Is there a gap in a qutrit chain with the moves 10 ↔ 11, 12 ↔ 20 and 21 ↔ 22?

Each site of an infinite chain has the states |0⟩, |1⟩, |2⟩, and H = Σhᵢ, where hᵢ acts on 2 consecutive sites as P₁ + P₂ + P₃ + P₄, with orthogonal projectors on
P₁: |10⟩ + 2|11⟩
P₂: |12⟩ − 2|20⟩
P₃: 2|21⟩ − 3|22⟩
P₄: |01⟩
Bound Δ, the infimum of the positive spectrum over all finite defects and domain walls between zero-energy states.

All bounds are rounded outwards (lower ones down, upper ones up). The percentage width comes from the printed bounds, as does the percentage after “at least”, which is rounded down.

Up to period 3, the repeating pattern on which no term acts is 0.

Upper bounds. H maps a finite defect in such patterns only to other shapes and positions of it, and any positive level among these is at least Δ. A search of hundreds of defects for low levels gave this example:
- …000 210001 000… reaches more than 1000 shapes. Keeping 3, 10, 40, 200, 1000 of them, always adding the narrowest neighbour (widths up to 6, 6, 6, 7, 8), and minimizing ⟨H²⟩/⟨H⟩, which ignores zero modes, gives Δ ≤ 1.55, 1.47, 0.1374, 0.135589, 0.135578.

On 3 sites, h₁+h₂ splits the strings on which it acts into connected classes:
001: 1
010 011: [[6,2], [2,9]]/5, eigenvalues 1, 2
012 020: [[6,−2], [−2,4]]/5, characteristic polynomial 5x² − 10x + 4, eigenvalues (5 − √5)/5, (5 + √5)/5
021 022: [[4,−6], [−6,9]]/13, eigenvalues 0, 1
100 101 110 111: [[1,0,2,0], [0,6,0,2], [2,0,5,2], [0,2,2,8]]/5, characteristic polynomial 125x⁴ − 500x³ + 625x² − 250x + 4, eigenvalues 0.0167, 0.818, 1.18, 1.98
102 112 120 200: [[1,2,0,0], [2,5,−2,0], [0,−2,5,−2], [0,0,−2,4]]/5, characteristic polynomial x(x − 1)(25x² − 50x + 17), eigenvalues 0, (5 − 2√2)/5, 1, (5 + 2√2)/5
121 122 201 202: [[33,−30,−26,0], [−30,58,0,−26], [−26,0,117,0], [0,−26,0,52]]/65, characteristic polynomial 325x⁴ − 1300x³ + 1625x² − 650x + 36, eigenvalues 0.0656, 0.644, 1.36, 1.93
210 211 212 220 221 222: [[33,26,0,−30,0,0], [26,72,0,0,−30,0], [0,0,33,−26,0,−30], [−30,0,−26,97,0,0], [0,−30,0,0,65,−30], [0,0,−30,0,−30,90]]/65, eigenvalues 0.0819, 0.174, 0.700, 1.30, …

Lower bounds. Let εₘ be the least nonzero level of m consecutive terms with open ends. Terms more than 1 apart commute, so their products are ≥ 0, and ‖h‖ ≤ 1. Squaring the block and adding its translates, as Knabe did, then gives Δ ≥ (mεₘ − 1)/(m − 1), which no length below makes positive. More flexibly, a semidefinite program makes Σᵢⱼhᵢhⱼ/(m − |i − j|) − γΣhᵢ/m + Y⊗1 − 1⊗Y ≥ 0 on the block, where Y acts on the excited states of m − 1 terms, within each class of strings that they connect. Over all translates Y cancels and only distant products are missing, so H² ≥ γH and Δ ≥ γ.
m | largest matrix | εₘ ≥ | in the class of | unknowns in Y | γ | seconds
2 | 6 | 0.0166 | 100 | 4 | fails (≈ −0.88) | 0.03
3 | 18 | 0.0144 | 1021 | 55 | 0.0959 | 0.09
4 | 54 | 0.0180 | 10021 | 416 | 0.13528 | 0.3
5 | 162 | 0.0183 | 100021 | 3275 | 0.135569 | 11

What mattered at m = 4. Each version of that inequality is limited by a worst block state (uncertified), whose products at distance 0, 1, … add up to about the best γ, in units of its energy. With Y = 0 it has 41, 54, 5, <1% of its energy on successive terms, whereas Y forces equal shares.
version | % of its energy in the leading parts of h | products by distance | γ
Y = 0 | P₁: 93, P₄: 7, the rest: <1 | 1.000, −1.373, 0.103, 0.002 | none
no products beyond distance 1 | P₃: 45, P₂: 36, P₁: 13, P₄: 6 | 1.000, −1.098 | none
full | P₂: 44, P₃: 42, P₁: 13, P₄: 1 | 1.000, −0.963, 0.096, 0.002 | 0.13528

So 0.135569 ≤ Δ ≤ 0.135578, a width of 0.0066% of the upper bound. The level ε₅ ≤ 0.0184, with 42, 53, 5, <1, ≈0% of its energy on successive terms, lies at least 86% below Δ: the ends put it inside the bulk gap.